Order of two Bloch levels at Γ in a tetragonal lattice with space group P4̄2₁c

A particle in the infinite continuum has H = −∇² + V, with

V = C₁ + C₂ + 1.5 C₃
C₁ = cos x cos z + cos y cos z
C₂ = cos 2x sin z − cos 2y sin z
C₃ = sin 2x sin y sin z + sin x sin 2y sin z

The coordinates are the phases bᵢ·r of the cell's reciprocal basis, so ∇² = ∂x² + ∂y² + 1.5∂z², with energies in units of ħ²b₁²/2m. Reciprocal vectors G = (h, j, l) have integer entries, and |G|² = h² + j² + 1.5l².

At Bloch vector k = (0, 0, 0), sector A is odd under (x, y, z) → (−x + π, y + π, −z + π) and (y, −x, −z). Sector B is even under (−y, x, −z), and odd under (−y + π, −x + π, z + π). Bound their lowest levels, E_A and E_B, and Δ = E_B − E_A.

Bounds are rounded outwards (lower ones down, upper ones up). Percentages, and bounds on Δ for this V, come from the printed numbers.

Term by term V ≥ −(1×2 + 1×2 + 1.5×2) = −7, and subdividing the cell proves V ≥ v = −3.22.

Sector A has symmetrized waves of kinetic energy 1, 2, 2.5, …, of which 20 are needed.

function | kinetic energy t | mean square
f₁ = cos x − cos y | 1 | 1
f₂ = sin x sin y | 2 | 1/4
f₃ = cos x sin z + cos y sin z | 2.5 | 1/2
f₄ = cos 2x cos y − cos x cos 2y | 5 | 1/2
f₅ = cos 2x cos z − cos 2y cos z | 5.5 | 1/2
f₆ = sin 2z | 6 | 1/2
f₇ = cos 2x cos y sin z + cos x cos 2y sin z | 6.5 | 1/4
f₈ = cos x cos 2z − cos y cos 2z | 7 | 1/2
f₉ = sin 2x sin 2y | 8 | 1/4
f₁₀ = sin x sin y cos 2z | 8 | 1/8
f₁₁ = cos x cos y sin 2z | 8 | 1/8
f₁₂ = cos 3x − cos 3y | 9 | 1
f₁₃ = sin 3x sin y + sin x sin 3y | 10 | 1/2
f₁₄ = cos 2x sin 2z + cos 2y sin 2z | 10 | 1/2
f₁₅ = cos 3x sin z + cos 3y sin z | 10.5 | 1/2
f₁₆ = cos 2x cos y cos 2z − cos x cos 2y cos 2z | 11 | 1/4
f₁₇ = sin 3x sin y sin z − sin x sin 3y sin z | 11.5 | 1/4
f₁₈ = sin 2x sin 2y cos 2z | 14 | 1/8
f₁₉ = cos 3x cos 2z − cos 3y cos 2z | 15 | 1/2
f₂₀ = sin 3x sin y cos 2z + sin x sin 3y cos 2z | 16 | 1/4

C₁f₁ = (1/2) f₅
C₂f₁ = (1/2) f₃ − f₇ + (1/2) f₁₅
C₃f₁ = (1/2) f₁₇
Vf₁ = 0.5 f₃ + 0.5 f₅ − f₇ + 0.5 f₁₅ + 0.75 f₁₇
C₁f₃ = (1/2) f₆ + f₁₁ + (1/4) f₁₄
C₂f₃ = (1/4) f₁ + (1/2) f₄ − (1/4) f₈ + (1/4) f₁₂ − (1/2) f₁₆ − (1/4) f₁₉
C₃f₃ = (1/2) f₂ + (1/2) f₉ − (1/2) f₁₀ + (1/4) f₁₃ − (1/2) f₁₈ − (1/4) f₂₀
Vf₃ = 0.25 f₁ + 0.75 f₂ + 0.5 f₄ + 0.5 f₆ − 0.25 f₈ + 0.75 f₉ − 0.75 f₁₀ + f₁₁ + 0.25 f₁₂ + 0.375 f₁₃ + 0.25 f₁₄ − 0.5 f₁₆ − 0.75 f₁₈ − 0.25 f₁₉ − 0.375 f₂₀

So f₁ has energy θ = 1, and squared couplings (after normalization) w₃ = 0.5²/2 = 0.125, w₅ = 0.5²/2 = 0.125, w₇ = 1²/4 = 0.25, w₁₅ = 0.5²/2 = 0.125 and w₁₇ = 0.75²/4 = 0.140625. Orthogonal to f₁ and f₃, H ≥ t + v ≥ 2 − 3.22 = −1.22. So E = −1.31 is a lower bound if the Schur complement of H − E on f₁ and f₃ is nonnegative. Each other function lowers that by at most the product of its couplings over t + v − E, which leaves [[a, b], [b, c]], with
a = 2.31 − 0.125/3.59 − 0.25/4.59 − 0.125/8.59 − 0.140625/9.59 ≥ 2.191
c = 1.905 − 0.140625/0.09 − 0.125/3.09 − 0.125/4.09 − 0.03125/5.09 − 0.3359375/6.09 − 0.0625/7.09 − 0.1015625/8.09 − 0.0625/9.09 − 0.0703125/12.09 − 0.03125/13.09 − (9/256)/14.09 ≥ 0.171
b = 0.25
As a > 0 and ac ≥ b², E_A ≥ −1.31. From above, f₁ + u f₃ has energy (1 + 0.5 u + 1.25 u²)/(1 + 0.5 u²), and u = −0.32 gives E_A ≤ 0.93.

Sector B starts at t = 1, 1.5, 2.5, …, of which 13 are needed.

function | t | mean square
g₁ = cos x + cos y | 1 | 1
g₂ = cos z | 1.5 | 1/2
g₃ = cos x sin z − cos y sin z | 2.5 | 1/2
g₄ = cos x cos y cos z | 3.5 | 1/8
g₅ = sin x sin y sin z | 3.5 | 1/8
g₆ = cos 2x cos z + cos 2y cos z | 5.5 | 1/2
g₇ = cos 2x cos y sin z − cos x cos 2y sin z | 6.5 | 1/4
g₈ = cos x cos 2z + cos y cos 2z | 7 | 1/2
g₉ = sin 2x sin 2y sin z | 9.5 | 1/8
g₁₀ = cos 2x sin 2z − cos 2y sin 2z | 10 | 1/2
g₁₁ = cos 3x sin z − cos 3y sin z | 10.5 | 1/2
g₁₂ = sin 2x sin y sin 2z + sin x sin 2y sin 2z | 11 | 1/4
g₁₃ = sin 3x sin y sin z + sin x sin 3y sin z | 11.5 | 1/4

C₁g₁ = g₂ + 2 g₄ + (1/2) g₆
C₂g₁ = (1/2) g₃ + g₇ + (1/2) g₁₁
C₃g₁ = g₅ + g₉ + (1/2) g₁₃
Vg₁ = g₂ + 0.5 g₃ + 2 g₄ + 1.5 g₅ + 0.5 g₆ + g₇ + 1.5 g₉ + 0.5 g₁₁ + 0.75 g₁₃
C₁g₂ = (1/2) g₁ + (1/2) g₈
C₂g₂ = (1/2) g₁₀
C₃g₂ = (1/2) g₁₂
Vg₂ = 0.5 g₁ + 0.5 g₈ + 0.5 g₁₀ + 0.75 g₁₂

Here θ = 1, and w₂ = 1²/2 = 0.5, w₃ = 0.5²/2 = 0.125, w₄ = 2²/8 = 0.5, w₅ = 1.5²/8 = 0.28125, w₆ = 0.5²/2 = 0.125, w₇ = 1²/4 = 0.25, w₉ = 1.5²/8 = 0.28125, w₁₁ = 0.5²/2 = 0.125 and w₁₃ = 0.75²/4 = 0.140625. Keeping g₁ and g₂, with E = −0.88 below 2.5 − 3.22:
a = 1.88 − 0.125/0.16 − 0.78125/1.16 − 0.125/3.16 − 0.25/4.16 − 0.28125/7.16 − 0.125/8.16 − 0.140625/9.16 ≥ 0.255
c = 1.19 − 0.125/4.66 − 0.125/7.66 − 0.140625/8.66 ≥ 1.13
b = 0.5
As a > 0 and ac ≥ b², E_B ≥ −0.88. From above, g₁ + u g₂ has energy (1 + u + 0.75 u²)/(1 + 0.5 u²), and u = −1 gives E_B ≤ 0.50.

So far −1.81 ≤ Δ ≤ 1.81, which leaves the order open. Now let P project on a sector's n functions of least kinetic energy, listed above or not. Ritz's upper bound ignores the rest. Schur's lower bound keeps the couplings to them, but lowers V to −3.22 among them. Aronszajn's lowers W = V + 3.22 ≥ 0 to WP(PWP)⁻¹PW, and also bounds the second level, which Temple's inequality needs.

sector | n | Ritz (upper) | Schur | Aronszajn | Temple | (upper − best lower)/splitting | time
A | 1 | 1.00 | −1.23 | −1.23 | no bound | 370% | 5 ms
A | 3 | 0.91 | 0.63 | 0.66 | −0.90 | 41% | 5 ms
A | 8 | 0.816 | 0.749 | 0.754 | 0.214 | 10% | 6 ms
A | 18 | 0.797 | 0.762 | 0.764 | 0.430 | 5.5% | 6 ms
A | 40 | 0.77259 | 0.77211 | 0.77212 | 0.76011 | 0.078% | 11 ms
A | 89 | 0.7721823 | 0.7721768 | 0.7721769 | 0.7719440 | 0.00090% | 28 ms
B | 1 | 1.00 | −1.94 | −1.75 | no bound | 456% | 6 ms
B | 3 | 0.46 | −0.50 | −0.33 | no bound | 131% | 5 ms
B | 7 | 0.28 | 0.10 | 0.12 | −0.38 | 27% | 6 ms
B | 16 | 0.196 | 0.159 | 0.161 | 0.005 | 5.8% | 7 ms
B | 37 | 0.17006 | 0.16905 | 0.16908 | 0.15863 | 0.16% | 11 ms
B | 82 | 0.1692099 | 0.1692050 | 0.1692050 | 0.1691078 | 0.00081% | 28 ms

Hence −0.6029773 ≤ Δ ≤ −0.6029670, and B is lower. Among all the levels at this k (uncertified), E_A is band 5 and E_B is band 2.

First-order perturbation theory gives Δ = 0, missing the splitting. Second order gives 1 − 0.125/1.5 − 0.125/4.5 − 0.25/5.5 − 0.125/9.5 − 0.140625/10.5 ≈ 0.817 for A, which is provably too high, by about 7.4% of |Δ|. For B it gives 1 − 0.5/0.5 − 0.125/1.5 − 0.78125/2.5 − 0.125/4.5 − 0.25/5.5 − 0.28125/8.5 − 0.125/9.5 − 0.140625/10.5 ≈ −0.529, which is provably too low, by about 116% of |Δ|.

By Hellmann–Feynman, ⟨C⟩ is a level's slope in that term's amplitude. Every term has mean 0 in f₁ and g₁. The means in the converged states are uncertified, and the last column is proved.

term | mean in state A | in state B | Δ without the term
C₁ | −0.08 | −0.84 | [−0.110, −0.109]
C₂ | −0.35 | −0.17 | [−0.707, −0.706]
C₃ | −0.08 | −0.14 | [−0.555, −0.554]